Lattice gas on the maple-leaf lattice, with V₁, V₁′, V₁″ and V₂

The infinite maple-leaf lattice consists of the integer points (x, y) with x + 3y not divisible by 7, with metric R² = x² + xy + y². Each site has an occupation n = 0 or 1, and H = Σ V nᵢnⱼ, counting each pair once, with couplings labelled by symmetry class.

class | R² | example | pairs per site
1 | 1 | (1,0) to (2,0) | 1
1′ | 1 | (1,0) to (0,1) | 1
1″ | 1 | (0,1) to (1,1) | 1/2
2 | 3 | (−1,0) to (0,1) | 1

Bound the least energy per site E₀ at each density θ from 0 to 1/2, for (V₁, V₁′, V₁″, V₂) = (6, 4, 5, 3), (−6, 3, −4, 2), (12, 10, 10, 1) and (20, 21, 2, 9).

With spatial averages θ = ⟨n⟩ and P = ⟨nᵢnⱼ⟩, the energy per site is E = V₁P₁ + V₁′P₁′ + (1/2)V₁″P₁″ + V₂P₂. An inequality that holds in every state of a small cluster can be averaged over all the cluster's symmetry images. That makes it a linear constraint on these moments in any configuration, periodic or not. Below, a, b, c, … are the values on a cluster's sites, in order, and brackets give the classes of their pairs. Coexisting domains of two structures attain the chord between their points (θ, E). Kanamori's method proves a chord to be E₀ by writing E minus the chord as a sum of nonnegative terms.

For (6, 4, 5, 3), E = 6P₁ + 4P₁′ + (5/2)P₁″ + 3P₂. A search of periodic cells suggests these structures, with moments (θ, P₁, P₁′, P₁″, P₂):
I: the empty lattice; (0, 0, 0, 0, 0); E = 0
II: particles only at (2,−2), (4,−2), (−2,−1), (0,−1), (2,0), (−2,1), (0,1), (3,1), (−1,3), (2,3), (4,3), (0,4), with periods (7,0), (0,7) (42-site cell); (2/7, 0, 0, 0, 0); E = 0
III: particles only where 2x − y ≡ 1, 5, 9, 13 mod 14 (12-site cell); (1/3, 0, 0, 1/6, 0); E = 5/12
IV: particles only where x − 4y ≡ 1, 2, 4, 10, 12, 13, 15, 20 mod 21 (18-site cell); (4/9, 1/9, 1/9, 1/9, 1/9); E = 31/18
V: vacancies only where x − 4y ≡ 1, 3, 5, 9, 11, 13, 16, 19 mod 21 (18-site cell); (5/9, 2/9, 2/9, 2/9, 2/9); E = 31/9

Chord I–II is exact, as E = 6P₁ + 4P₁′ + (5/2)P₁″ + 3P₂ ≥ 0.
On the 6-site cluster a (1,0), b (2,0), c (0,1), d (1,1), e (2,1), f (0,2), add these lines, whose means follow the arrows:
  −(a + b + c + e + f) − 2d → −7θ
  ab + ad + bd + cf → 4P₁
  ac + de + df → 3P₁′
  be + cd → 2P₁″
  ef → P₂
Over 2⁶ states the least sum is −2, so L₁ = 2 − 7θ + 4P₁ + 3P₁′ + 2P₁″ + P₂ ≥ 0.
Chord II–III is exact, as E − ((35/4)θ − 5/2) = (5/4)L₁ + P₁ + (1/4)P₁′ + (7/4)P₂ ≥ 0.
On the equilateral triangle a (1,−1), b (−1,0), c (0,1) [all pairs in class 2], the integer N = a+b+c has ⟨N⟩ = 3θ and ⟨N²⟩ = 3θ + 6P₂, so (N−1)(N−2) ≥ 0 gives L₂ = 1 − 3θ + 3P₂ ≥ 0.
On (1,0), (−1,1), (0,1) [ac, bc in class 1′; ab in 2], (a+b+c−1)(a+b+c−2) ≥ 0 gives L₃ = 1 − 3θ + 2P₁′ + P₂ ≥ 0.
On (1,0), (2,0), (1,1) [all pairs in class 1], (a+b+c−1)(a+b+c−2) ≥ 0 gives L₄ = 1 − 3θ + 3P₁ ≥ 0.
Chord III–IV is exact, as E − ((47/4)θ − 7/2) = (5/4)L₁ + (13/24)L₂ + (1/8)L₃ + (1/3)L₄ ≥ 0.
On (1,0), (0,1), (1,1) [ac in 1; ab in 1′; bc in 1″], (a+b+c−1)(a+b+c−2) ≥ 0 gives L₅ = 1 − 3θ + P₁ + P₁′ + P₁″ ≥ 0.
Chord IV–V is exact, as E − ((31/2)θ − 31/6) = (3/4)L₂ + (3/4)L₃ + (7/6)L₄ + (5/2)L₅ ≥ 0.

So at chemical potential μ the ground state has θ = 2/7 for 0 < μ < 35/4, θ = 1/3 for 35/4 < μ < 47/4 and θ = 4/9 for 47/4 < μ < 31/2. A linear program at fixed θ also bounds E₀, starting from the range that the one-site moment leaves each term alone (Fréchet's inequalities). The table gives its bound at the θ of II, III and IV as larger clusters are admitted, and the worst gap there, relative to the 217/162 by which IV beats a random arrangement with the same θ, which has E = 248/81.

θ | 2/7 | 1/3 | 4/9 | gap
each term alone (Fréchet) | 0 | 0 | 0 | 129%
plus L on ≤ 3 sites | 0 | 0 | 31/18 | 31%
plus L on ≤ 6 sites | 0 | 5/12 | 31/18 | 0

For (−6, 3, −4, 2), E = −6P₁ + 3P₁′ − 2P₁″ + 2P₂. The candidates are:
I: θ = 0, E = 0
VI: particles only at (0,−1), (5,0), (0,1), (0,2), (2,2), (3,2), with periods (6,−2), (2,4) (24-site cell); (1/4, 1/4, 0, 0, 0); E = −3/2
VII: particles only where x − 4y ≡ 1, 2, 5, 6, 10, 18 mod 21 (18-site cell); (1/3, 1/3, 1/9, 1/9, 0); E = −17/9
VIII: particles only where 2x − y ≡ 1, 2, 4, 10, 12, 13 mod 14 (12-site cell); (1/2, 1/2, 1/6, 1/6, 1/6); E = −5/2

On (1,0), (2,0) [in class 1], L₆ = ⟨b(1−a)⟩ = θ − P₁ ≥ 0.
On the sites of L₅, (a+b−c)(a+b−c−1) ≥ 0 gives L₇ = θ − P₁ + P₁′ − P₁″ ≥ 0.
Chord I–VI is exact, as E + 6θ = 4L₆ + 2L₇ + P₁′ + 2P₂ ≥ 0.
On a (2,−1), b (1,0), c (0,1), d (1,1), e (2,1), f (0,2), add:
  2c − (a + e) → 0
  −bd − 3cf → −4P₁
  de → P₁′
  ab + cd → 2P₁″
  3ef → 3P₂
  ac + ae − 2ce → 0, in a further class 3′, with R² = 4
Over 2⁶ states the least sum is −1, so L₈ = 1 − 4P₁ + P₁′ + 2P₁″ + 3P₂ ≥ 0.
Chord VI–VII is exact, as E − (−(14/3)θ − 1/3) = 2L₆ + (8/3)L₇ + (1/3)L₈ + P₂ ≥ 0.
Chord VII–VIII is exact, as E − (−(11/3)θ − 2/3) = (1/3)L₂ + 2L₆ + (8/3)L₇ + (1/3)L₈ ≥ 0.
So θ = 1/4 for −6 < μ < −14/3 and θ = 1/3 for −14/3 < μ < −11/3. At θ = 1/2 the linear program's bound, with Fréchet's inequalities always kept, drops from −5/2 to −8/3 without L₂ and −19/6 without L₇. No other single L matters there.

For (12, 10, 10, 1), E = 12P₁ + 10P₁′ + 5P₁″ + P₂. The candidates are:
I: θ = 0, E = 0
II: θ = 2/7, E = 0
IX: particles only where x − y ≡ 0 mod 3 (18-site cell); (1/3, 0, 0, 0, 1/3); E = 1/3
X: particles only where x − 4y ≡ 1, 3, 4, 10, 11, 13, 17, 20, 23, 26, 29, 32 mod 35 (30-site cell); (2/5, 1/15, 0, 2/15, 4/15); E = 26/15
XI: particles only where x − 4y ≡ 1, 3, 6, 9, 12, 15, 18, 20 mod 21 (18-site cell); (4/9, 1/9, 0, 2/9, 1/3); E = 25/9
XII: particles only where 2x − y ≡ 1, 2, 5, 6, 10, 11 mod 14 (12-site cell); (1/2, 1/6, 0, 1/3, 1/2); E = 25/6

Chord I–II is exact, as E = 12P₁ + 10P₁′ + 5P₁″ + P₂ ≥ 0.
Chord II–IX is exact, as E − (7θ − 2) = L₁ + 8P₁ + 7P₁′ + 3P₁″ ≥ 0.
Chord IX–X is exact, as E − (21θ − 20/3) = L₁ + (5/3)L₄ + 3L₅ + 4P₁′ ≥ 0.
On a (1,0), b (2,0), c (0,1), d (1,1), e (2,1), f (0,2), g (2,2), k (0,3), l (1,3), add:
  −(g + l) − 2(a + b + f + k) − 3(c + d) → −16θ
  2(ab + ad + cf) + bd → 7P₁
  3ac + 2(df + fk) + de + eg + gl + kl → 11P₁′
  2cd + be → 3P₁″
  dk + fl → 2P₂
  bc − ae → 0, in a further class 2′, with R² = 3
  ck − bf → 0, in a further class 3, with R² = 4
  bg − ce → 0, in class 3′
Over 2⁹ states the least sum is −5, so L₉ = 5 − 16θ + 7P₁ + 11P₁′ + 3P₁″ + 2P₂ ≥ 0.
Chord X–XI is exact, as E − ((47/2)θ − 23/3) = (5/3)L₄ + (7/2)L₅ + (1/2)L₉ + P₁′ ≥ 0.
Chord XI–XII is exact, as E − (25θ − 25/3) = L₃ + (7/3)L₄ + 5L₅ + 3P₁′ ≥ 0.
So θ = 2/7 for 0 < μ < 7, θ = 1/3 for 7 < μ < 21, θ = 2/5 for 21 < μ < 47/2 and θ = 4/9 for 47/2 < μ < 25. At θ = 1/2 the linear program's bound drops from 25/6 to 49/12 without L₃, 53/16 without L₄ and 45/13 without L₅. No other single L matters there.

For (20, 21, 2, 9), E = 20P₁ + 21P₁′ + P₁″ + 9P₂. The candidates are:
I: θ = 0, E = 0
II: θ = 2/7, E = 0
III: θ = 1/3, E = 1/6
XIII: particles only at (4,−3), (0,−2), (2,−2), (4,−2), (−2,−1), (1,−1), (−1,0), (2,0), (4,0), (−2,1), (0,1), (2,1), (−1,2), (3,2), (0,3), (2,3), (4,3), (−2,4), (0,4), (2,5), (3,5), (0,6), with periods (7,0), (−6,9) (54-site cell); (11/27, 2/27, 0, 5/27, 2/9); E = 11/3
XI: θ = 4/9, E = 49/9
XII: θ = 1/2, E = 49/6

Chord I–II is exact, as E = 20P₁ + 21P₁′ + P₁″ + 9P₂ ≥ 0.
Chord II–III is exact, as E − ((7/2)θ − 1) = (1/2)L₁ + 18P₁ + (39/2)P₁′ + (17/2)P₂ ≥ 0.
Chord III–XIII is not proved: E − ((189/4)θ − 1123/72) = (3/8)L₁ + (203/24)L₃ + (215/36)L₄ + (1/12)L₉ + (49/24)P₁′ ≥ 0 falls 1/72 short, at moments (7/18, 1/18, 0, 1/6, 1/6) for which no structure was found.
Chord XIII–XI is exact, as E − (48θ − 143/9) = (25/3)L₃ + (53/9)L₄ + (1/3)L₉ + (2/3)P₁′ ≥ 0.
Chord XI–XII is exact, as E − (49θ − 49/3) = 9L₃ + (19/3)L₄ + L₅ + 2P₁′ ≥ 0.
So θ = 2/7 for 0 < μ < 7/2 and θ = 4/9 for 48 < μ < 49. This leaves out the structures next to an unproved chord. At θ = 1/3 the linear program's bound drops from 1/6 to 1/9 without L₁. No other single L matters there.

The searches whose results were kept took 0.2 s, with candidate clusters and inequalities already listed.